Casimir bounds for a Heisenberg magnet on an infinite decorated chain of five sites per cell

Site i has spin sᵢ and spin vector Sᵢ (ħ = 1). H is the sum of h over all shifts of the site numbers by multiples of 5. Enclose the ground-state energy per cell, e₀, for
  (a) h = 2S₁·S₄ + S₂·S₃ + 2S₂·S₄ + S₂·S₈ + S₃·S₅ + S₄·S₅ + S₄·S₇ + S₄·S₁₀, with all spins 1/2
  (b) h = S₁·S₄ + S₂·S₃ + S₂·S₄ + S₂·S₈ + S₃·S₅ + S₄·S₅ + S₄·S₇ + S₄·S₁₀, with spin 2 on sites 1, 2 and 4; 1 on sites 3 and 5
  (c) h = S₁·S₄ + S₂·S₃ + S₂·S₄ + S₂·S₈ + S₃·S₅ + S₄·S₅ + S₄·S₇ + S₄·S₁₀, with all spins 1
  (d) h = S₁·S₄ + S₂·S₃ + 2S₂·S₄ + S₂·S₈ + 2S₃·S₅ + 2S₄·S₅ + S₄·S₇ + S₄·S₁₀, with all spins 3/2

Bounds are rounded outwards (lower ones down, upper ones up). Percentages come from the rounded numbers as printed.

(a) Giving each term its own lowest eigenvalue, e₀ ≥ −15/2. Larger blocks can do better, and the addition of angular momenta solves some of them. Translates of a term count as the same term.

If the spins of two groups of sites add up to p ≥ q, the scalar product of their spin vectors is at least −q(p + 1). Allowing stars (a site with some of its neighbours), write h as the sum of the left sides in
  S₈·(S₂ + S₇ + S₁₀) ≥ −(1/2)·(5/2) = −5/4
  S₄·(S₁ + S₂) ≥ −(1/2)·2 = −1
  S₄·(S₁ + S₂ + S₅ + S₇ + S₁₀) ≥ −(1/2)·(7/2) = −7/4
The shared terms add up: 1 + 1 = 2 for S₁·S₄, S₂·S₄. So e₀ ≥ −4. Allowing bipartite blocks (two groups with every bond between them) gains nothing.

For an upper bound, take the state, repeated every five sites, with
  S₁ + S₂ + S₅ (spin 3/2) and S₃ + S₄ (spin 1) coupled to spin 1/2 up, with scalar product −5/2 and ⟨S₁ᶻ⟩ = ⟨S₂ᶻ⟩ = ⟨S₅ᶻ⟩ = 5/18, ⟨S₃ᶻ⟩ = ⟨S₄ᶻ⟩ = −1/6
In a group of sites at its largest spin p, Sᵢ acts as sᵢ/p times the group's spin, and an inner bond gives sᵢsⱼ. The moments follow from a rule: if spins p and q are coupled to total spin S with Sᶻ = S, the first has the mean z component [S(S+1) + p(p+1) − q(q+1)]/(2S + 2). A bond between separate factors of the state gives ⟨Sᵢᶻ⟩⟨Sⱼᶻ⟩. This gives ⟨h⟩ = 2·(−5/12) − 5/12 + 2·(−5/12) + (5/18)·(−1/6) − 5/12 − 5/12 + (−1/6)·(5/18) + (−1/6)·(5/18) = −55/18 ≤ −3.0555.

Hence −4 ≤ e₀ ≤ −3.0555, a gap of 31% of the trial energy's depth below the spectrum's mean (at 0).

(b) Term by term, e₀ ≥ −32.

Allowing stars, write h as the sum of the left sides in
  S₈·(S₂ + S₇ + S₁₀) ≥ −1·6 = −6
  S₄·(S₁ + S₂ + S₅ + S₇ + S₁₀) ≥ −2·9 = −18
So e₀ ≥ −24. Allowing bipartite blocks gains nothing.

For an upper bound, take the state, repeated every five sites, with
  S₁ᶻ = S₂ᶻ = 2, S₃ᶻ = −1, S₄ᶻ = −2, S₅ᶻ = 1
This gives ⟨h⟩ = 2·(−2) + 2·(−1) + 2·(−2) + 2·(−1) − 1 − 2 + (−2)·2 − 2 = −21.

Hence −24 ≤ e₀ ≤ −21, a gap of 14% of the trial energy's depth below the spectrum's mean (at 0).

(c) Term by term, e₀ ≥ −16.

Allowing stars, write h as the sum of the left sides in
  S₈·(S₂ + S₇ + S₁₀) ≥ −1·4 = −4
  S₄·(S₁ + S₂ + S₅ + S₇ + S₁₀) ≥ −6
So e₀ ≥ −10. Allowing bipartite blocks gains nothing.

For an upper bound, take the state, repeated every five sites, with
  S₁ᶻ = S₂ᶻ = S₅ᶻ = −1, S₃ᶻ = S₄ᶻ = 1
This gives ⟨h⟩ = −1 − 1 − 1 − 1 − 1 − 1 − 1 − 1 = −8.

Hence −10 ≤ e₀ ≤ −8, a gap of 25% of the trial energy's depth below the spectrum's mean (at 0).

(d) Term by term, e₀ ≥ −165/4.

Allowing stars, write h as the sum of the left sides in
  S₃·S₅ ≥ −(3/2)·(5/2) = −15/4
  S₈·(S₂ + S₇ + S₁₀) ≥ −(3/2)·(11/2) = −33/4
  S₄·(S₂ + S₅) ≥ −(3/2)·4 = −6
  S₄·(S₁ + S₂ + S₅ + S₇ + S₁₀) ≥ −(3/2)·(17/2) = −51/4
Here 1 + 1 = 2 for S₃·S₅, S₂·S₄, S₄·S₅. So e₀ ≥ −123/4 = −30.75. Allowing bipartite blocks gains nothing.

For an upper bound, take the state, repeated every five sites, with
  S₁ᶻ = S₂ᶻ = S₅ᶻ = 3/2, S₃ᶻ = S₄ᶻ = −3/2
This gives ⟨h⟩ = (3/2)·(−3/2) + (3/2)·(−3/2) + 2·(3/2)·(−3/2) + (3/2)·(−3/2) + 2·(−3/2)·(3/2) + 2·(−3/2)·(3/2) + (−3/2)·(3/2) + (−3/2)·(3/2) = −99/4 = −24.75.

Hence −30.75 ≤ e₀ ≤ −24.75, a gap of 24% of the trial energy's depth below the spectrum's mean (at 0).